Random isotopes in a harmonic star lattice: the zero-point energy

Atoms of mass 1 on the infinite star lattice (the 3.12.12 tiling, whose triangles are joined by link bonds) have one displacement x each. A site has 2 triangle bonds and 1 link bond. A bond costs ½K(x_i − x_j)², with K = 10 (triangle) and 1 (link), and each site has a tether 5x². Independently, with probability 1/3, each atom has its mass multiplied by 1/9.
Bound the quantum ground-state energy per atom, e, with ħ = 1.

Bounds and ranges, including those in percent, are rounded outwards (lower ends down, upper ends up). Gaps and other percentages come from the printed bounds.

Let ξ = 1 or 9 be the factor on an atom's inverse mass, so that ξ_k = ⟨ξᵏ⟩ = 11/3, 83/3, 731/3, 6563/3. With D the force-constant matrix in mass-weighted coordinates, e = ½ tr √D per atom. This is 2.686579 to 2.686580 if every ξ = 1, and 8.059738 to 8.059739 if every ξ = 9. It is jointly concave in the ξ's and, as a trace norm, jointly convex in their square roots. By Jensen's inequality, the uniform crystal with ξ = 11/3 gives e ≤ 5.145, and that with ξ = 25/9 = ⟨√ξ⟩² gives e ≥ 4.477. The latter is also the energy of two pure domains, up to rounding.

At most μ₀ = 1 mode per atom can have ω > 0. The moments μ_k = tr Dᵏ per atom are sums over closed walks on the atoms. Staying has the weight 31/m, and stepping along a bond −K/m. Using one atom j times brings a factor ξ_j:
μ₁ = 31ξ₁ = 341/3
μ₂ = 961ξ₂ + 201ξ₁² = 29290
μ₃ = 29791ξ₃ + 18693ξ₁ξ₂ − 2000ξ₁³ = 244533116/27
μ₄ = 923521ξ₄ + 772644ξ₁ξ₃ + 406323ξ₂² − 207200ξ₁²ξ₂ ≈ 2.944618×10⁹

Now 2e sums ω over the modes, and μ_k sums ω²ᵏ. By Hölder's inequality, e ≤ ½√(μ₀μ₁) ≤ 5.3308 and e ≥ ½√(μ₁³/μ₂) ≥ 3.5404. Polynomials that are nonnegative for ω ≥ 0 and have no odd power beyond ω, summed over the modes, do better:
(ω − 6)²(ω − 18)²(ω² + 48ω + 684) = ω⁶ − 828ω⁴ + 304560ω² − 2985984ω + 7978176 ≥ 0, so 5971968e ≤ 7978176μ₀ + 304560μ₁ − 828μ₂ + μ₃, or e ≤ 4.5883.
ω(ω − 9)²(ω − 18)²(11ω³ + 594ω² + 11259ω + 78732) = 11ω⁸ − 9234ω⁶ + 2696571ω⁴ − 393266340ω² + 2066242608ω ≥ 0, so 4132485216e ≥ 393266340μ₁ − 2696571μ₂ + 9234μ₃ − 11μ₄, or e ≥ 4.1036.

Such polynomials with n double roots need the moments up to μ_2n, and the best roots are Gauss nodes. The moments are exact, from an expansion in the fluctuations of ξ with the listed number of terms.
n | μ_2n/μ_(2n−1) | terms | e ≥ | e ≤ | gap/upper bound | seconds from n − 1 to n
2 | 325 | 188 | 4.107 | 4.587 | 10% | 0.003
3 | 341 | 744 | 4.385 | 4.531 | 3.2% | 0.005
4 | 351 | 2692 | 4.435 | 4.514 | 1.8% | 0.008
5 | 358 | 9410 | 4.4778 | 4.5031 | 0.56% | 0.03
6 | 362 | 32185 | 4.4896 | 4.5021 | 0.28% | 0.09
8 | 367 | 364494 | 4.50014 | 4.50162 | 0.033% | 1
9 | 368 | 1215798 | 4.50091 | 4.50151 | 0.013% | 5
In all, 4.50091 ≤ e ≤ 4.50151.

The random mixture lies 0.51% to 0.54% above two pure domains, so zero-point motion strictly favours demixing. At other probabilities, with n = 8:
probability | μ₁ | μ₂ | e ≥ | e ≤ | excess over domains
0.1 | 55.8 | 9300.24 | 3.23262 | 3.23336 | 0.27% to 0.30%
0.25 | 93 | 21990 | 4.04855 | 4.04994 | 0.46% to 0.50%
0.5 | 155 | 44426 | 5.39932 | 5.40060 | 0.48% to 0.52%
0.75 | 217 | 68470 | 6.73695 | 6.73754 | 0.305% to 0.315%
0.9 | 254.2 | 83668.24 | 7.532471 | 7.532691 | 0.133% to 0.137%